Delsarte–Yudin bounds for 99 pure states on ℂP³ with the Riesz repulsion 1/√r

N = 99 pure states of a system with 4 levels act as classical particles. Unit vectors x and y have the distance r = √(1 − |⟨x,y⟩|²). The energy E sums 1/√r over all 4851 pairs, and E₀ is its minimum.

Bounds are rounded outwards (lower ones down, upper ones up). Gaps come from the printed bounds, and shares of the gap are rounded so that they add up.

With t = |⟨x,y⟩|², a pair has f(t) = 1/(1 − t)^(1/4). The zonal polynomials of ℂP³ are P₁ = (4t − 1)/3, P₂ = (15t² − 10t + 1)/6, P₃ = (56t³ − 63t² + 18t − 1)/10, P₄ = (210t⁴ − 336t³ + 168t² − 28t + 1)/15, … By the addition theorem, each structure factor S_k = 1 + (2/99) Σ_pairs P_k(t) is a sum of squares. For h = Σ c_k P_k,
E = 4900.5 c₀ − 49.5 h(1) + Σ_pairs (f − h) + 49.5 Σ_(k≥1) c_k S_k,
so E₀ ≥ 4900.5 c₀ − 49.5 h(1) if h ≤ f and c₁, c₂, … ≥ 0.

Where should h touch f? The uniform moments are ⟨t^j⟩ = 1/4, 1/10, 1/20, 1/35, … If S₁ to S_m vanished, a particle's 98 partners would have Σ t^j = 99⟨t^j⟩ − 1 = 95/4, 89/10, 79/20, 64/35, … up to j = m. Rule m, the Gauss or Radau quadrature for these sums, puts w partners at each root t of a polynomial. As f's derivatives are nonnegative, its Hermite interpolant there is an h ≤ f. Each has c_k ≥ 0, and proves E₀ ≥ 49.5 Σ w f. The last column is the rule's own 1 + Σ w P_(m+1)(t), which no real configuration can make negative. All entries are calculated from the unrounded t and w.
m | polynomial | t (w) | f(t) | lower bound | S_(m+1)
1 | 392t − 95 | 0.242 (98) | 1.072 | 5199.5 | −7.9
2 | t(475t − 178) | 0 (34.62), 0.375 (63.38) | 1.000, 1.125 | 5241.7 | −3.4
3 | 1245t² − 710t + 59 | 0.101 (60.39), 0.469 (37.61) | 1.027, 1.172 | 5251.158 | 0.032
At m = 4 the rule needs w = −1.0 at t = 0. Rule 3 has S₅ = 3.2, S₆ = −0.0025, S₇ = 0.60, S₈ = 1.5, S₉ = 0.87.

For an explicit h of degree 3, round the nodes to 0.1, 0.1, 0.45, 0.45 (doubled where h is tangent). Calculated unrounded and shown to 6 decimals, f's divided differences are
order 0: 1.02669, 1.02669, 1.161206, 1.161206
order 1: 0.285192, 0.384332, 0.527821
order 2: 0.283257, 0.40997
order 3: 0.362037
h = 1.02669 + 0.285192(t − 0.1) + 0.283257(t − 0.1)² + 0.362037(t − 0.1)²(t − 0.45)
= 0.999374 + 0.264744t + 0.047933t² + 0.362037t³
= 1.088455 + 0.338893 P₁ + 0.18209 P₂ + 0.064649 P₃.
Here f − h = (t − 0.1)²(t − 0.45)² f⁽⁴⁾(ξ)/24 ≥ 0, h(1) = 1.67409 and E₀ ≥ 5251.10.

Rule 3 violates S₆ ≥ 0. Linear programs go further, with h ≤ f proved in interval arithmetic.
degree | k > 3 held at S_k ≈ 0 | nearest shells t (w) with w ≥ 0.01, uncertified | lower bound | next S_k ≤ −0.002 (k ≤ 16) | seconds
6 | 6 | 0 (0.03), 0.101 (60.37), 0.469 (37.61) | 5251.159 | – | 0.03

The best of 337 numerical descents has, numerically, 99 inequivalent sites, with t from 0.0005 to 0.587. Its verified energy gives 5251.159 ≤ E₀ ≤ 5252.035. Random positions average 5292.00, so the correlation energy (the amount that the upper bound saves) is 39.97. Relative to the correlation energy, the gap is 131% at degree 1, 26% at 2, 2.2% at 3 and 2.2% at 6.

Of the remaining gap of 0.876, Σ (f − h) supplies 71.2% (all shares are uncertified, and from unrounded values). Here the trial's pairs are assigned to the relaxed optimum's nearest shell in t:
r | partners, relaxed | partners, trial | share of gap
0.728 | 37.6 | 36.46 | 52.3%
0.948 | 60.4 | 53.72 | 17.4%
1.000 | 0.025 | 7.82 | 1.5%
The S_k supply 28.8%. Forbidding P_k at degree 6 adds the last column to the relative gap. A 0 means zero within the solvers' tolerance.
k | c_k | relaxed S_k | trial S_k | share of gap | loss
1 | 0.339 | 0 | 7.9×10⁻⁶ | under 0.1% | 793%
2 | 0.183 | 0 | 0.00046 | 0.5% | 113%
3 | 0.0635 | 0 | 0.011 | 4.1% | 21%
4 | 0 | 0.033 | 0.54 | 0% | 0
5 | 0 | 3.2 | 2.2 | 0% | 0
6 | 0.00728 | 0 | 0.59 | 24.2% | 0.0021%

No slack term can exceed the gap, so a ground state has every r ≥ 0.15 (by interval bounds on the last f − h; the trial's least is 0.642) and S₁ ≤ 0.876/(49.5c₁) ≤ 0.053.